A rational local energy for a hindered plane rotor

(a) A plane rotor has H = −d²/dθ² + V with V = (1/2) cos θ + cos 2θ − (1/2) cos 3θ, on 2π-periodic functions and in units of its rotational constant. E₀ is its lowest energy among states odd in θ. Bound E₀ by Barta's inequality, with a polynomial factor in the positive function, and by a trial state.
(b) As in (a), with V = (1/2) cos θ + 2 cos 2θ − (1/2) cos 3θ.
(c) As in (a), with V = (1/2) cos θ + 4 cos 2θ − (1/2) cos 3θ.

Bounds are rounded outwards (lower ones down, upper ones up). Gaps and percentages come from the rounded numbers as printed.

(a) Writing ψ = f(θ) sin θ turns H into −∇² + V on f, where ∇²f = f″ + 2f′ cot θ, with weight sin²θ, and V gains the constant 1. With c = cos θ ∈ [−1, 1] and the constant 1 included, V = −2c³ + 2c² + 2c.

If f > 0 and U = Hf/f, the energy of any gf is ∫f²(g′² + Ug²) with the same weight, so E₀ ≥ inf U.

Take f = 1 − c/3. Then
  f′ = (1/3) sin θ
  ∇²f = c
  U = (2c⁴/3 − 8c³/3 + 4c²/3 + c)/(1 − c/3)
  (3 − c)(U + 1/6) = 2c⁴ − 8c³ + 4c² + 17c/6 + 1/2 = (c + 1/4)²[(1 − c)(7 − 2c) + 3/8] + (c − 7/48)² + 41/2304 ≥ 0
so E₀ ≥ −1/6 > −0.167.

Upper bound, from that function. Averaging over the normalized measure, ⟨cⁿ⁺²⟩/⟨cⁿ⟩ = (n + 1)/(n + 4) and odd moments vanish, so ⟨c²⟩ = 1/4 and ⟨c⁴⟩ = 1/8. Then
  norm = ⟨c²/9 − 2c/3 + 1⟩ = 1/36 + 1 = 37/36
  kinetic = ⟨−c²/9 + 1/9⟩ = −1/36 + 1/9 = 1/12
  potential = ⟨−2c⁵/9 + 14c⁴/9 − 28c³/9 + 2c²/3 + 2c⟩ = 7/36 + 1/6 = 13/36
and E₀ ≤ (1/12 + 13/36)/(37/36) = 16/37 < 0.433.

So −0.167 ≤ E₀ ≤ 0.433, a gap of 34% of the height above the bottom of the well (1.77). Numerically (uncertified) E₀ ≈ 0.3983. On the same scale the lower bound misses it by 32%, and the upper by 2.0%.

(b) With c = cos θ ∈ [−1, 1] and the constant 1 included, V = −2c³ + 4c² + 2c − 1.

Take f = 1 − c/2. Then
  f′ = (1/2) sin θ
  ∇²f = 3c/2
  U = (c⁴ − 4c³ + 3c² + c − 1)/(1 − c/2)
  (2 − c)(U + 31/30) = 2c⁴ − 8c³ + 6c² + 29c/30 + 1/15 = (c + 1/12)²[(1 − c)(19/3 − 2c) + 13/24] + (1/2)(c − 1/8)² + (c/270 + 1/90) ≥ 0
so E₀ ≥ −31/30 > −1.034.

Take f = 1 − c/5 − c²/5. Then
  f′ = (2c/5 + 1/5) sin θ
  ∇²f = 8c²/5 + 3c/5 − 2/5
  U = (2c⁵/5 − 2c⁴/5 − 16c³/5 + 11c²/5 + 8c/5 − 3/5)/(1 − c/5 − c²/5)
  (−c² − c + 5)(U + 13/16) = 2c⁵ − 2c⁴ − 16c³ + 163c²/16 + 115c/16 + 17/16 = (c + 1/4)²[(1 − c)[(c + 1)(3 − 2c) + 101/8] + 17/16] + (c − 31/256)² + 319/65536 ≥ 0
so E₀ ≥ −13/16 > −0.813.

Upper bound, from the last function. Averaging over the normalized measure, ⟨cⁿ⁺²⟩/⟨cⁿ⟩ = (n + 1)/(n + 4) and odd moments vanish, so ⟨c²⟩ = 1/4 and ⟨c⁴⟩ = 1/8. Then
  norm = ⟨c⁴/25 + 2c³/25 − 9c²/25 − 2c/5 + 1⟩ = 1/200 − 9/100 + 1 = 183/200
  kinetic = ⟨−4c⁴/25 − 4c³/25 + 3c²/25 + 4c/25 + 1/25⟩ = −1/50 + 3/100 + 1/25 = 1/20
  potential = ⟨−2c⁷/25 + 28c⁵/25 − 13c⁴/25 − 22c³/5 + 89c²/25 + 12c/5 − 1⟩ = −13/200 + 89/100 − 1 = −7/40
and E₀ ≤ (1/20 − 7/40)/(183/200) = −25/183 < −0.136.

So −0.813 ≤ E₀ ≤ −0.136, a gap of 33% of the height above the bottom of the well (2.05). Numerically (uncertified) E₀ ≈ −0.1725. On the same scale the lower bounds −1.034 and −0.813 miss it by 42% and 31%, and the upper by 1.8%.

(c) With c = cos θ ∈ [−1, 1] and the constant 1 included, V = −2c³ + 8c² + 2c − 3.

Take f = 1 − c/2. Then
  f′ = (1/2) sin θ
  ∇²f = 3c/2
  U = (c⁴ − 6c³ + 7c² + 2c − 3)/(1 − c/2)
  (2 − c)(U + 76/25) = 2c⁴ − 12c³ + 14c² + 24c/25 + 2/25 = c²(1 − c)(10 − 2c) + 4(c + 3/25)² + 14/625 ≥ 0
so E₀ ≥ −76/25 = −3.04.

Take f = 1 − c/8 − 7c²/16. Then
  f′ = (7c/8 + 1/8) sin θ
  ∇²f = 7c²/2 + 3c/8 − 7/8
  U = (7c⁵/8 − 13c⁴/4 − 31c³/8 + 89c²/16 + 2c − 17/8)/(1 − c/8 − 7c²/16)
  (−7c² − 2c + 16)(U + 19/8) = 14c⁵ − 52c⁴ − 62c³ + 579c²/8 + 109c/4 + 4 = (c + 1/6)²[(1 − c)[(c + 1)(170/3 − 14c) + 59/2] + 493/216] + (11999/7776 − 83c/81) ≥ 0
so E₀ ≥ −19/8 > −2.38.

Upper bound, from the last function. Averaging over the normalized measure, ⟨cⁿ⁺²⟩/⟨cⁿ⟩ = (n + 1)/(n + 4) and odd moments vanish, so ⟨c²⟩ = 1/4, ⟨c⁴⟩ = 1/8 and ⟨c⁶⟩ = 5/64. Then
  norm = ⟨49c⁴/256 + 7c³/64 − 55c²/64 − c/4 + 1⟩ = 49/2048 − 55/256 + 1 = 1657/2048
  kinetic = ⟨−49c⁴/64 − 7c³/32 + 3c²/4 + 7c/32 + 1/64⟩ = −49/512 + 3/16 + 1/64 = 55/512
  potential = ⟨−49c⁷/128 + 21c⁶/16 + 381c⁵/128 − 1723c⁴/256 − 387c³/64 + 645c²/64 + 11c/4 − 3⟩ = 105/1024 − 1723/2048 + 645/256 − 3 = −2497/2048
and E₀ ≤ (55/512 − 2497/2048)/(1657/2048) = −2277/1657 < −1.37.

So −2.38 ≤ E₀ ≤ −1.37, a gap of 38% of the height above the bottom of the well (2.68). Numerically (uncertified) E₀ ≈ −1.439. On the same scale the lower bounds −3.04 and −2.38 miss it by 60% and 35%, and the upper by 2.6%.